Replacing an exponential by a rational function for a Gaussian well in two dimensions

(a) A particle in two dimensions has H = −∇² + V with V = r²/4 − 40e^(−r²) (ħ²/2m = 1). E₀ is its lowest energy with angular momentum ℓ = 2. Enclose E₀ using only rational arithmetic for the lower bound.
(b) As in (a), with V = r²/4 − 80e^(−r²).
(c) As in (a), with V = r²/4 − 150e^(−r²).

Bounds are rounded outwards (lower ones down, upper ones up). Gaps and percentages come from the rounded numbers as printed.

(a) Writing ψ = r²e^(2iθ)f(r) makes f a radial function in 6 dimensions, with ∇²f = f″ + 5f′/r and weight r⁵.

For real W(r), integrating ‖f′ + Wf‖² by parts gives H = A†A + U, with A = d/dr + W and U = V + div W − W², where div W = W′ + 5W/r (it is enough to treat f that vanish near r = 0). As A†A ≥ 0, E₀ ≥ inf U, and a number lies under U if the difference can be written with no negative term. Cutting the series of e^(r²) makes the well deeper, so V may be replaced by a rational function under it.

With V ≥ r²/4 − 40/(1 + r²) and W = 9r/(r² + 2),
  div W − W² = −9(5r² − 12)/(r² + 2)²
  (r² + 1)(r² + 2)²(U + 13) = r⁸/4 + 57r⁶/4 − 18r⁴ + 8r² = (81/8)r²(r² − 8/9)² + r⁸/4 + 33r⁶/8 ≥ 0
so E₀ ≥ −13.

With V ≥ r²/4 − 40/(1 + r² + r⁴/2) and W = 11r/(r² + 2),
  div W − W² = −11(7r² − 12)/(r² + 2)²
  (r² + 2)²(r⁴ + 2r² + 2)(U + 39/4) = r¹⁰/4 + 45r⁸/4 − 15r⁶ + 77r⁴/2 − 52r² + 22 = (338/11)(r² − 11/13)² + (275/38)r⁴(r² − 57/55)² + r¹⁰/4 + 305r⁸/76 ≥ 0
so E₀ ≥ −39/4 = −9.75.

With V ≥ r²/4 − 40/(1 + r² + r⁴/2 + r⁶/6) and W = 11r/(r² + 2),
  div W − W² = −11(7r² − 12)/(r² + 2)²
  (r² + 2)²(r⁶ + 3r⁴ + 6r² + 6)(U + 37/4) = r¹²/4 + 11r¹⁰ − 27r⁸/4 + 115r⁶ + 189r⁴/2 − 180r² + 54 = (r² − 1/2)²(r⁸/4 + 45r⁶/4 + 71r⁴/16 + 933r²/8 + 13441/64) + 55r²/64 + 383/256 ≥ 0
so E₀ ≥ −37/4 = −9.25.

Upper bound. With the true V, f = e^(−ar²/2) has ⟨H⟩ = 3a + 3/(4a) − 40(a/(a + 1))³, least near a = 4.13. For a = 4, E₀ ≤ 12 + 3/16 − 40(4/5)³ = −3317/400 < −8.29.

So −9.25 ≤ E₀ ≤ −8.29, a gap of 7.9% of the kinetic energy (12.1). Numerically (uncertified) E₀ ≈ −8.466. On the same scale the lower bounds −13.00, −9.75 and −9.25 miss it by 37%, 11% and 6.5%, and the upper by 1.5%.

(b) With V ≥ r²/4 − 80/(1 + r²) and W = 14r/(r² + 2),
  div W − W² = −28(5r² − 6)/(r² + 2)²
  (r² + 1)(r² + 2)²(U + 38) = r⁸/4 + 157r⁶/4 − 28r⁴ + 13r² = (196/13)r²(r² − 13/14)² + r⁸/4 + 1257r⁶/52 ≥ 0
so E₀ ≥ −38.

With V ≥ r²/4 − 80/(1 + r² + r⁴/2) and W = 16r/(r² + 2),
  div W − W² = −192(r + 1)(r − 1)/(r² + 2)²
  (r² + 2)²(r⁴ + 2r² + 2)(U + 273/8) = r¹⁰/4 + 285r⁸/8 + 65r⁶/4 + 519r⁴/4 − 92r² + 17 = (2116/17)(r² − 17/46)² + r¹⁰/4 + 285r⁸/8 + 65r⁶/4 + 359r⁴/68 ≥ 0
so E₀ ≥ −273/8 > −34.13.

With V ≥ r²/4 − 80/(1 + r² + r⁴/2 + r⁶/6) and W = 17r/(r² + 2),
  div W − W² = −17(13r² − 12)/(r² + 2)²
  (r² + 2)²(r⁶ + 3r⁴ + 6r² + 6)(U + 168/5) = r¹²/4 + 707r¹⁰/20 + 197r⁸/10 + 2907r⁶/10 + 1146r⁴/5 − 2016r²/5 + 552/5 = (r² − 1/2)²(r⁸/4 + 178r⁶/5 + 4419r⁴/80 + 26963r²/80 + 94857/320) + 256(r² − 3/8)² + 31r²/32 + 75/256 ≥ 0
so E₀ ≥ −168/5 = −33.6.

Upper bound. With the true V, f = e^(−ar²/2) has ⟨H⟩ = 3a + 3/(4a) − 80(a/(a + 1))³, least near a = 6.82. For a = 7, E₀ ≤ 21 + 3/28 − 80(7/8)³ = −7277/224 < −32.48.

So −33.60 ≤ E₀ ≤ −32.48, a gap of 5.5% of the kinetic energy (20.3). Numerically (uncertified) E₀ ≈ −32.602. On the same scale the lower bounds −38.00, −34.13 and −33.60 miss it by 27%, 7.5% and 4.9%, and the upper by 0.60%.

(c) With V ≥ r²/4 − 150/(1 + r²) and W = 21r/(r² + 2),
  div W − W² = −21(17r² − 12)/(r² + 2)²
  (r² + 1)(r² + 2)²(U + 353/4) = r⁸/4 + 179r⁶/2 − 255r⁴/4 + 2r² + 5 = (r² − 1/2)²(r⁴/4 + 88r² + 20) + 7r⁶/4 + 67r⁴/16 ≥ 0
so E₀ ≥ −353/4 = −88.25.

With V ≥ r²/4 − 150/(1 + r² + r⁴/2) and W = 70r/(3(r² + 2)),
  div W − W² = −140(29r² − 18)/(9(r² + 2)²)
  (r² + 2)²(r⁴ + 2r² + 2)(U + 337/4) = r¹⁰/4 + 343r⁸/4 + 521r⁶/9 + 4703r⁴/18 − 1730r²/9 + 34 = (r² − 1/3)²(r⁶/4 + 1031r⁴/12 + 106r² + 306) + 329r⁶/36 + 1771r⁴/108 ≥ 0
so E₀ ≥ −337/4 = −84.25.

With V ≥ r²/4 − 150/(1 + r² + r⁴/2 + r⁶/6) and W = 47r/(2(r² + 2)),
  div W − W² = −141(13r² − 8)/(4(r² + 2)²)
  (r² + 2)²(r⁶ + 3r⁴ + 6r² + 6)(U + 1341/16) = r¹²/4 + 1369r¹⁰/16 + 2143r⁸/16 + 6093r⁶/8 + 5829r⁴/8 − 1257r²/2 + 207/2 = (r² − 3/10)²[(r² − 6)²(r⁴/4 + 800r²/27 + 575/18) + 37r⁶/54 + 1694r⁴/9] + 126139r¹⁰/2160 + 498047r⁸/1800 ≥ 0
so E₀ ≥ −1341/16 > −83.82.

Upper bound. With the true V, f = e^(−ar²/2) has ⟨H⟩ = 3a + 3/(4a) − 150(a/(a + 1))³, least near a = 10.2. For a = 10, E₀ ≤ 30 + 3/40 − 150(10/11)³ < −82.62.

So −83.82 ≤ E₀ ≤ −82.62, a gap of 3.9% of the kinetic energy (30.4). Numerically (uncertified) E₀ ≈ −82.701. On the same scale the lower bounds −88.25, −84.25 and −83.82 miss it by 18%, 5.1% and 3.7%, and the upper by 0.27%.